A bulk donor with Rashba coupling, in an in-plane Zeeman field

In effective atomic units, H = ½p² + 0.2(σ_xp_y − σ_yp_x) − 0.2σ_x − 1/r, with Pauli matrices σ. Enclose E, the lowest level with odd parity under x → −x combined with σ_x and even parity in z, in the 3D continuum.

Bounds are rounded outwards (lower ones down, upper ones up). Gaps and percentages come from the printed numbers.

Without the attraction, H₀ has the lowest band ½p² − √((0.2p_y − 0.2)² + (0.2p_x)²). At its minimum the spin lies along the field, and the energy is E₀ = −0.2²/2 − 0.2 = −0.22. Below, a label (m, spin) stands for its normalized projection on the mirror sector, so that m = 0 with ↑ has the spinor (|↑⟩ − |↓⟩)/√2.

Absorbing the coupling into a matrix gauge field costs at most (0.04 + 0.04)/2, so the diamagnetic inequality gives E ≥ −0.5 − 0.04 − 0.2 = −0.74. Giving 0.415p² to the attraction puts its lowest level in this sector, n = 1, at −0.5/0.83. Then the band of H₀ − 0.415p² starts at −0.2²/0.34 − 0.2 = −27/85. Together, E ≥ −0.9201. From above, the trial function e^(−λr) with nℓ, m, spin = 1s, 0, ↑ has ⟨H⟩ = 0.5λ² − λ + 0.2, and λ = 1 gives E ≤ −0.3.

To prove E ≥ ε, show that H − ε has no negative eigenvalue. For a share t of the kinetic energy, write H − ε = [t(p² + λ²)/2 − 1/r] + W. The bracket is diagonal in the Sturmians, which are Coulomb functions with the common exponent λ and ⟨1/r⟩ = 1. Its entries are tλn − 1, with n = radial nodes + ℓ + 1, so only the first few are negative. If W ≥ 0, then W ≥ WP(PWP)⁻¹PW for any projector P (Aronszajn), and with P on a few Sturmians that leaves a finite matrix. For one function φ, with w = ⟨s, Wφ⟩ on each Sturmian s, the determinant changes sign, so that one negative eigenvalue is lifted, if ⟨φ, Wφ⟩ + Σw²/(tλn − 1) < 0. Sturmians left out of a table have w = 0.

Take t = 0.69, λ = 0.9 and ε = −0.55. Then the band of H₀ − 0.345p² starts at −0.2²/0.62 − 0.2 = −41/155. That is at least ε + tλ²/2 = −0.27055, so W ≥ 0. For the single Sturmian φ with nℓ, m, spin = 1s, 0, ↑,
  Wφ = [0.279/r + 0.145 + 0.2(σ_xp_y − σ_yp_x) − 0.2σ_x]φ.
The table has each operator's element between s and φ at λ = 1. By scaling, w is their sum with the weights 0.145/0.9 ≈ 0.16111, 0.2 and −0.2/0.9 ≈ −0.22222, plus 0.279 for s = φ.
s (nℓ, m, spin) | overlap | σ_xp_y − σ_yp_x | σ_x | w | tλn − 1 | w²/(tλn − 1)
1s, 0, ↑ | 1 | 0 | −1 | 0.6623 | −0.379 | −1.157
2s, 0, ↑ | −√2/2 | 0 | √2/2 | −0.2711 | 0.242 | 0.3037
2p, 1, ↓ | 0 | −1 | 0 | −0.2000 | 0.242 | 0.1653
The last column and ⟨φ, Wφ⟩ = 0.6623 add up to −0.026 < 0. That lifts the bracket's only negative entry, so E ≥ −0.55.

Now P takes all Sturmians with n ≤ N. The upper bound is Rayleigh–Ritz's in the same shells, with its own λ, and both are checked in interval arithmetic.
N | functions | λ | t | lower | upper | gap/binding | seconds, given λ
1 | 1 | 0.95 | 0.64 | −0.55 | −0.300 | 1.4 | 0.009
2 | 4 | 0.8 | 0.55 | −0.427 | −0.387 | 0.22 | 0.009
3 | 10 | 0.8 | 0.5 | −0.4012 | −0.3984 | 0.016 | 0.009
5 | 35 | 0.8 | 0.499 | −0.3996414 | −0.3996321 | 5.2e-5 | 0.02
7 | 84 | 0.8 | 0.49 | −0.399637861 | −0.399637832 | 1.6e-7 | 0.02
The binding energy obeys 0.179637832 ≤ E₀ − E ≤ 0.179637861, and relative gaps use its lower end. The earlier lower bounds fall short of the best upper one by 189% (diamagnetic inequality), 290% (shared kinetic energy) and 84% (one-function projection).

Perturbation theory from −1/2 adds 0.2 at first order, and −0.04 (ℓ = 1) at second order. Its total, −0.3400, is above the best upper bound by 33% of the binding energy.

Keeping only the lowest angular momenta, at N = 5 and the same λ, with t searched afresh:
max ℓ | its weight in ψ at N = 7 (uncertified) | lower | upper
0 | 0.4430 | −0.498 | −0.299
1 | 0.5131 | −0.420 | −0.3906
2 | 0.0419 | −0.40023 | −0.39918
3 | 0.0019 | −0.399662 | −0.399616

The best Ritz function's moments (uncertified), with the first trial's in brackets, are ⟨1/r⟩ ≈ 0.654 (1.00), ⟨r⟩ ≈ 2.64 (1.50), ⟨σ_xp_y − σ_yp_x⟩ ≈ −0.553 (0) and ⟨σ_x⟩ ≈ 0.0880 (−1.00).

Varying the Zeeman field:
Zeeman field | E₀ | binding at least | at most
0 | −0.02 | 0.51856 | 0.51859
0.1 | −0.12 | 0.32975 | 0.32976
0.2 | −0.22 | 0.17963 | 0.17964
0.4 | −0.42 | 0.13508 | 0.13510
0.8 | −0.82 | 0.12913 | 0.12914

The sector's lowest level of H + gσ_x is concave in g, and its slope is the mean ⟨σ_x⟩. So the chords between lower bounds at ±g and E ≤ −0.399637832 enclose that mean.
g | lower at g | lower at −g | mean ≥ | ≤
0.06 | −0.420063344 | −0.428865253 | −0.35 | 0.49
0.006 | −0.399414085 | −0.400467098 | 0.03 | 0.14
0.0006 | −0.399588115 | −0.399693676 | 0.082 | 0.094